Moment hierarchy for the transverse-field Ising ferromagnet on the pendant-spin honeycomb lattice, J = (−1, −1), h = 2.5

Spins 1/2 with Pauli matrices X, Y, Z sit on the infinite honeycomb lattice with one extra site hanging from every site. Its 2D cell has four sites (A1, A2, B1, B2), and A2(−1,0) is A2 shifted by (−1,0) cells. Each cell's five bonds form two symmetry classes:
class 1, J₁ = −1: A1–A2, A1–A2(−1,0), A1–A2(0,−1) (making a connected net)
class 2, J₂ = −1: A1–B2, A2–B1 (to the pendant sites, making dimers)
H = Σ J ZᵢZⱼ − h Σ Xᵢ counts each bond once, with h = 2.5. Bound the ground-state energy per site, e.

Bounds and proved ranges are rounded outwards (lower ends down, upper ends up). Gaps and percentages come from the printed numbers.

Let z₁, z₂ be the means of ⟨ZZ⟩ over each class and x(A), x(B) those of ⟨X⟩ over each letter's sites. Then e = −0.75 z₁ − 0.5 z₂ − 1.25 x(A) − 1.25 x(B). Squares give a first bound. Products are symmetrized, so that anticommuting strings cancel, and a string outside H is bounded by ±1.
Call A1 site 0 and A2, A2(−1,0), A2(0,−1), B2 sites 1 to 4, with T₁ = Z₀Z₁+Z₀Z₂+Z₀Z₃, T₂ = Z₀Z₄ and T₃ = X₀. For V = −1.2 + 0.2 T₁ + T₃,
  0 ≤ V² = 1.44 − 0.48 T₁ − 2.4 T₃ + 0.04 T₁² + 0.4 T₁T₃ + T₃².
On average T₁ = 3z₁, T₃ = x(A), T₁² ≤ 9, T₁T₃ = 0 and T₃² = 1, so −1.44 z₁ − 2.4 x(A) ≥ −2.8.
Call B1 site 0 and A2 site 1, with T₁ = Z₀Z₁ and T₂ = X₀. For V = −1.1 + 0.4 T₁ + T₂,
  0 ≤ V² = 1.21 − 0.88 T₁ − 2.2 T₂ + 0.16 T₁² + 0.8 T₁T₂ + T₂².
On average T₁ = z₂, T₂ = x(B), T₁² = 1, T₁T₂ = 0 and T₂² = 1, so −0.88 z₂ − 2.2 x(B) ≥ −2.37.
Multiplying by 25/48 and 25/44 and adding gives e ≥ −2.8050.

Any state bounds e from above. These repeat a unit along the given cell vectors, perhaps with commuting or disjoint gates on top, so that interval arithmetic can evaluate them on the infinite lattice.
optimized unit | repeated by | e ≤
four unentangled spins | (1,0) (0,1) | −2.5587
four spins with 5 commuting gates exp(−iθSᶻSᶻ), one a bond, in local axes | (1,0) (0,1) | −2.6167
one 16-site cluster | (2,0) (0,2) | −2.6071
one 16-site cluster joined by three 4-site gates | (2,−2) (1,1) | −2.6265

The matrix ⟨P†Q⟩ over any list of operators is positive semidefinite in every state. A ground state averaged over symmetries keeps its energy, so entries can be equated under translations and 12 point operations, and many vanish or coincide by spin symmetries and time reversal. Optimizing over the remaining entries, or moments, is a semidefinite program, whose dual certificate is verified in interval arithmetic. Lists are centred on A1 and B1, with 1 included, and reach is the sum of an operator's sites' distances from the centre, in bonds. For example, with A1, A2, B2, A2(−1,0) as sites 0 to 3, the matrix's real part includes
P \ Q | Z₀ | Z₁ | Z₂ | Z₃ | iY₀
Z₀ | 1 | z₁ | z₂ | z₁ | x(A)
Z₁ | z₁ | 1 | ⟨Z₁Z₂⟩ | ⟨Z₁Z₃⟩ | 0
Z₂ | z₂ | ⟨Z₁Z₂⟩ | 1 | ⟨Z₁Z₂⟩ | 0
Z₃ | z₁ | ⟨Z₁Z₃⟩ | ⟨Z₁Z₂⟩ | 1 | 0
iY₀ | x(A) | 0 | 0 | 0 | 1

rung | operators added (how many at each centre) | moments | e ≥ | relative gap to −2.6265 | uncertified z₁, z₂, x(A), x(B) | seconds
1 | X, Y, Z to reach 1 (15+6); H's own bond strings to reach 1 (4+1) | 17 | −2.6905 | 2.4% | 0.44, 0.27, 0.82, 0.96 | <0.1
2 | X, Y, Z to reach 3 (87+42); H's own bond strings to reach 5 (31+13) | 157 | −2.6481 | 0.82% | 0.36, 0.25, 0.84, 0.97 | 0.1
3 | other Pauli strings on bonds to reach 1 (32+8) | 272 | −2.6383 | 0.45% | 0.30, 0.23, 0.87, 0.97 | 0.2
4 | products of spins two steps apart to reach 2 (135+27) | 788 | −2.6364 | 0.38% | 0.29, 0.22, 0.87, 0.97 | 0.8
5 | three-spin products to reach 2 (162+0) | 1270 | −2.6359 | 0.36% | 0.28, 0.22, 0.88, 0.97 | 3
6 | X, Y, Z to reach 5 (231+150); other Pauli strings on bonds to reach 3 (104+32); three-spin products to reach 3 (405+81) | 4411 | −2.6329 | 0.24% | 0.26, 0.22, 0.89, 0.97 | 41
Three-spin products live on connected triples.

Starting from rung 5's −2.6359, each group of operators is either dropped or extended by one shell, and the extensions' gains were used to choose rung 6:
operators | e ≥ if dropped | next reach (how many) | moments | e ≥ if extended
X, Y, Z | −2.6418 | 4 (150+87) | 2092 | −2.6340
H's own bond strings | −2.6359 | 7 (55+31) | 1610 | −2.6359
other Pauli strings on bonds | −2.6360 | 3 (104+32) | 1785 | −2.6354
products of spins two steps apart | −2.6363 | not run | – | –
three-spin products | −2.6364 | 3 (405+81) | 2298 | −2.6352
Dropping X, Y, Z costs most, 0.0059 or 63% of that rung's gap. Of the extensions that were run, that of X, Y, Z gains most, 0.0019 or 20% of that rung's gap. Adding other Pauli strings on bonds gained 0.0098 at first, but only 0.0001 of that is lost by dropping them now.

Rung 6 raises the −2.8050 worked out above to −2.6329, with a separate certificate that isn't printed. So −2.6329 ≤ e ≤ −2.6265, which is 0.0678 to 0.0742 below the unentangled state's −2.5587. Quantum Monte Carlo on 896 sites at temperature 1/10 gives an uncertified −2.6319 ± 0.0007. Minimizing and maximizing a mean under rung 5 and e ≤ −2.6265 bounds it too.
symmetry-averaged mean | rung 6, uncertified | best trial state | proved range
z₁ | 0.256 | 0.204 | 0.168 to 0.430
z₂ | 0.216 | 0.208 | 0.130 to 0.313
x(A) | 0.891 | 0.918 | not run
x(B) | 0.975 | 0.978 | 0.942 to 0.992
ZZ on A1–B1 (2 steps) | 0.082 | not run | 0.019 to 0.186
ZZ on A1–A1(1,0) (2 steps) | 0.124 | not run | 0.028 to 0.356
ZZ on A1–A2(1,−1) (3 steps) | 0.096 | not run | −0.022 to 0.352
ZZ on A1–B2(1,0) (3 steps) | 0.043 | not run | not run
ZZ on A1–B1(1,−1) (4 steps) | 0.034 | not run | not run

At other values of h, rung 5 and a state with commuting gates, its repeating unit and angles chosen afresh for each row, give these bounds, beside the rung's uncertified means:
h | e ≥ | e ≤ | relative gap | z₁ | z₂ | x(A) | x(B) | ZZ on A1–B1
1 | −1.5281 | −1.5274 | 0.046% | 0.92 | 0.67 | 0.29 | 0.73 | 0.65
1.5 | −1.8242 | −1.8199 | 0.24% | 0.77 | 0.48 | 0.48 | 0.87 | 0.43
2 | −2.1971 | −2.1838 | 0.61% | 0.53 | 0.33 | 0.70 | 0.94 | 0.23
3 | −3.1086 | −3.0990 | 0.31% | 0.19 | 0.17 | 0.93 | 0.98 | 0.05
3.5 | −3.5917 | −3.5859 | 0.16% | 0.16 | 0.15 | 0.95 | 0.99 | 0.03
4.5 | −4.5704 | −4.5677 | 0.059% | 0.12 | 0.11 | 0.97 | 0.99 | 0.02